Bounds on the pair-binding energy of an 11-site piece of the triangular lattice in the attractive Hubbard model

The sites, with one orbital each, lie on a triangular grid:

               1
 2   3   4   5
   6       7   8
         9  10  11

The 16 nearest-neighbour bonds are 2–3–4–5, 7–8, 9–10–11, 1–5, 2–6, 3–6, 4–7, 5–7, 5–8, 7–9, 7–10, 8–10 and 8–11. The Hamiltonian is H = −t Σ hᵢⱼ + U Σ nᵢ↑nᵢ↓, where hᵢⱼ = Σσ (c†ᵢσ cⱼσ + h.c.) hops along a bond. Here t = 1 and U = −6, so energies are in units of t.

E(N) is the lowest energy of this finite lattice model with N electrons and any spin. We bound Δ = E(14) + E(12) − 2E(13).

Bounds are rounded outwards (lower ones down, upper ones up). Differences and percentages come from the printed numbers.

The one-electron levels are −3.5108, −2.1827, −1.4142, −0.7058, −0.1817, 0.4265, 1, 1.2862, 1.4142, 1.7594 and 2.1088, so 13 free electrons leave an open shell, with one in the orbital at 1. Site by site, the frontier orbital is (0, 0.71, 0, 0, 0, −0.71, 0, 0, 0, 0, 0) at 1.

energy | N = 12 | N = 13 | N = 14 | second difference
free electrons | −15.1374 | −14.1374 | −13.1374 | 0.0000
least interaction energy | −36 | −36 | −42 | −6
best determinant found (upper bounds) | −40.279 | −41.894 | −46.042 | −2.533
Lanczos vector (upper bounds) | −41.822 | −43.106 | −47.153 | −2.763

The Lanczos vectors have spins 0, 1/2 and 0. To prove Δ < 0, a lower bound on E(13) must exceed the mean of its neighbours' upper bounds, −44.4875. For each N we minimize ⟨H⟩ over moments for which ⟨A†B⟩ is a positive semidefinite matrix and ⟨A†(Σnᵢ − N)⟩ = 0, averaging over the symmetry (2↔6), and verify the dual solution in interval arithmetic. For N = 13 every multiplet has a member with total Sᶻ = ½, so that is fixed too. Rung 0 draws A and B from 1, cᵢσ, nᵢ, nᵢ↑nᵢ↓, cᵢ↑cᵢ↓ and the spins Sᵢ, and each later rung adds a family, all together with adjoints, spin-rotated images and i ↔ j.

rung | added | most moments | seconds | E(12) ≥ | E(13) ≥ | E(14) ≥ | Δ ≥ | Δ ≤
0 | – | 625 | 0.4 | −51.138 | −50.138 | −55.138 | −20.064 | 11.301
1 | nᵢ↓cᵢ↑ on the 11 sites | 899 | 0.7 | −43.263 | −44.814 | −48.366 | −5.417 | 0.653
2 | c†ⱼ↓cᵢ↑cᵢ↓ on the 16 bonds | 2492 | 7.6 | −42.867 | −44.452 | −48.085 | −4.740 | −0.071

Rung 2 is the first to prove Δ < 0, so no chemical potential makes N = 13 the ground state. Moving one electron between two separate copies that hold 13 each lowers their total energy by 0.071 to 4.740. The last brackets on the three energies are 1.045, 1.346 and 0.932 wide, which makes that on Δ 4.669 wide, or 169% of the trial states' |Δ|.

Rung 2 gives these bounds when it is told less about the sector. With only the mean number fixed, it admits an equal mixture of 12 and 14 electrons, so no list of operators could prove Δ < 0.

rung 2 with | E(12) ≥ | E(13) ≥ | E(14) ≥ | Δ ≥ | Δ ≤
no condition on Sᶻ | −42.867 | −45.515 | −48.085 | −4.740 | 2.055
only ⟨Σnᵢ⟩ = N | −42.867 | −45.515 | −48.085 | −4.740 | 2.055

These are some of the last rung's uncertified moments, with the symmetry-averaged trial states' in brackets.

moment | N = 12 | N = 13 | N = 14
⟨n₁⟩ | 1.760 (1.841) | 1.778 (1.828) | 1.875 (1.849)
⟨n₂⟩ | 1.001 (0.863) | 1.162 (1.460) | 1.456 (1.641)
⟨n₃⟩ | 0.961 (0.806) | 1.121 (1.048) | 1.122 (0.922)
⟨n₄⟩ | 1.203 (1.431) | 1.283 (1.394) | 1.316 (1.534)
⟨n₅⟩ | 0.889 (0.787) | 0.979 (0.710) | 0.983 (0.771)
⟨n₇⟩ | 0.802 (0.692) | 0.846 (0.657) | 0.840 (0.686)
⟨n₈⟩ | 0.949 (1.041) | 0.996 (0.876) | 1.037 (1.152)
Σ⟨nᵢ↑nᵢ↓⟩ | 5.285 (5.234) | 5.547 (5.466) | 6.380 (6.358)

Around other electron numbers, rung 2 gives:

N | E(N) ≥ | E(N) ≤ | Δ ≥ | trial Δ | Δ ≤
9 | −33.056 | −31.789 | – | – | –
10 | −37.231 | −36.196 | 0.368 | 2.834 | 4.904
11 | −38.968 | −37.769 | −4.560 | −2.480 | −0.082
12 | −42.867 | −41.822 | 0.224 | 2.769 | 4.859
13 | −44.452 | −43.106 | −4.740 | −2.763 | −0.071
14 | −48.085 | −47.153 | 0.312 | 2.974 | 4.838
15 | −49.542 | −48.226 | −4.649 | −2.888 | −0.256
16 | −53.016 | −52.187 | 0.560 | 3.059 | 4.717
17 | −54.272 | −53.089 | – | – | –